Bounds on the charge gap of a 12-dot piece of the square lattice in the extended Hubbard model

The dots, with one orbital each, lie on a square grid:

 1   2   3   4
 5   6   7   8
 9  10
11  12

The 16 nearest-neighbour bonds are 1–2–3–4, 5–6–7–8, 9–10, 11–12, 1–5, 2–6, 3–7, 4–8, 5–9, 6–10, 9–11 and 10–12. The Hamiltonian is H = −t Σ hᵢⱼ + U Σ nᵢ↑nᵢ↓ + Σ Vᵢⱼnᵢnⱼ, where hᵢⱼ = Σσ (c†ᵢσ cⱼσ + h.c.) hops along a bond. Here t = 1 and U = 6, so energies are in units of t. The last sum has each pair of dots once. At r spacings apart, Vᵢⱼ is 1/r rounded to 0.01.

E(N) is the lowest energy of this finite lattice model with N electrons and any spin. We bound Δ = E(13) + E(11) − 2E(12).

Bounds are rounded outwards (lower ones down, upper ones up). Differences and percentages come from the printed numbers.

The one-electron levels are ±2.869, ±2.136, ±1.490, ±0.740, ±0.662 and 0 (twice), so 12 free electrons leave an open shell, with two in the two orbitals at 0. The interaction alone is least for occupations such as 111110111111, 111111111111 and 111211111111, with 11, 12 and 13 electrons.

energy | N = 11 | N = 12 | N = 13 | second difference
free electrons | −15.794 | −15.794 | −15.794 | 0.000
least interaction energy | 31.18 | 39.21 | 50.67 | 3.43
best determinant found (upper bounds) | 25.175 | 33.334 | 44.482 | 2.989
Lanczos vector (upper bounds) | 24.062 | 32.319 | 43.306 | 2.730

The Lanczos vectors have spins 1/2, 0 and 1/2. To prove Δ > 0, lower bounds on E(11) and E(13) must add up to more than 2×(32.319) = 64.638. For each N we minimize ⟨H⟩ over moments for which ⟨A†B⟩ is a positive semidefinite matrix and ⟨A†(Σnᵢ − N)⟩ = 0, averaging over the symmetry (2↔5, 3↔9, 4↔11, 7↔10, 8↔12), and verify the dual solution in interval arithmetic. For N = 11 and 13 every multiplet has a member with total Sᶻ = ½, so that is fixed too. Rung 0 draws A and B from 1, cᵢσ, nᵢ, nᵢ↑nᵢ↓, cᵢ↑cᵢ↓ and the spins Sᵢ, and each later rung adds a family, all together with adjoints, spin-rotated images and i ↔ j.

rung | added | most moments | seconds | E(11) ≥ | E(12) ≥ | E(13) ≥ | Δ ≥ | Δ ≤
0 | – | 474 | 0.6 | 15.998 | 23.416 | 34.903 | −13.737 | 20.536
1 | nᵢ↓cᵢ↑ on the 12 dots | 680 | 0.8 | 21.509 | 30.273 | 40.597 | −2.532 | 6.822
2 | c†ᵢσ cⱼσ′ and cᵢσ cⱼσ′ on the 16 bonds | 2400 | 17 | 21.878 | 30.589 | 41.006 | −1.754 | 6.190
3 | Sᶻᵢcⱼ↑ + S⁻ᵢcⱼ↓ on the 16 bonds | 3420 | 48 | 22.837 | 31.497 | 41.948 | 0.147 | 4.374

Rung 3 is the first to prove Δ > 0. By the last, 12 electrons are favoured over both 11 and 13 for every chemical potential between 32.319 − 22.837 = 9.482 and 41.948 − 32.319 = 9.629. The last brackets on the three energies are 1.225, 0.822 and 1.358 wide, which makes that on Δ 4.227 wide, or 155% of the trial states' |Δ|.

Rung 2 gives these bounds when it is told less about the sector.

rung 2 with | E(11) ≥ | E(12) ≥ | E(13) ≥ | Δ ≥ | Δ ≤
no condition on Sᶻ | 21.819 | 30.589 | 40.936 | −1.883 | 6.190
only ⟨Σnᵢ⟩ = N | 21.819 | 30.589 | 40.936 | −1.883 | 6.190

These are some of the last rung's uncertified moments, with the symmetry-averaged trial states' in brackets.

moment | N = 11 | N = 12 | N = 13
⟨n₁⟩ | 0.994 (1.006) | 1.063 (1.056) | 1.146 (1.220)
⟨n₂⟩ | 0.885 (0.934) | 0.975 (0.979) | 1.032 (1.022)
⟨n₃⟩ | 0.904 (0.930) | 0.984 (0.981) | 1.049 (1.065)
⟨n₄⟩ | 1.011 (1.011) | 1.069 (1.051) | 1.211 (1.164)
⟨n₆⟩ | 0.718 (0.490) | 0.878 (0.919) | 0.935 (0.921)
⟨n₇⟩ | 0.847 (0.865) | 0.946 (0.961) | 0.997 (0.972)
⟨n₈⟩ | 0.998 (1.013) | 1.055 (1.040) | 1.171 (1.205)
Σ⟨nᵢ↑nᵢ↓⟩ | 0.725 (0.741) | 1.053 (0.998) | 1.823 (1.938)

Around other electron numbers, rung 2 gives:

N | E(N) ≥ | E(N) ≤ | Δ ≥ | trial Δ | Δ ≤
8 | 3.550 | 5.327 | – | – | –
9 | 8.561 | 10.569 | −3.043 | 0.926 | 4.942
10 | 14.545 | 16.737 | −3.035 | 1.157 | 5.541
11 | 21.878 | 24.062 | −2.990 | 0.932 | 5.300
12 | 30.589 | 32.319 | −1.754 | 2.730 | 6.190
13 | 41.006 | 43.306 | −3.542 | 0.389 | 4.989
14 | 52.481 | 54.682 | −3.061 | 1.136 | 5.538
15 | 65.297 | 67.194 | −3.023 | 0.946 | 4.740
16 | 78.884 | 80.652 | – | – | –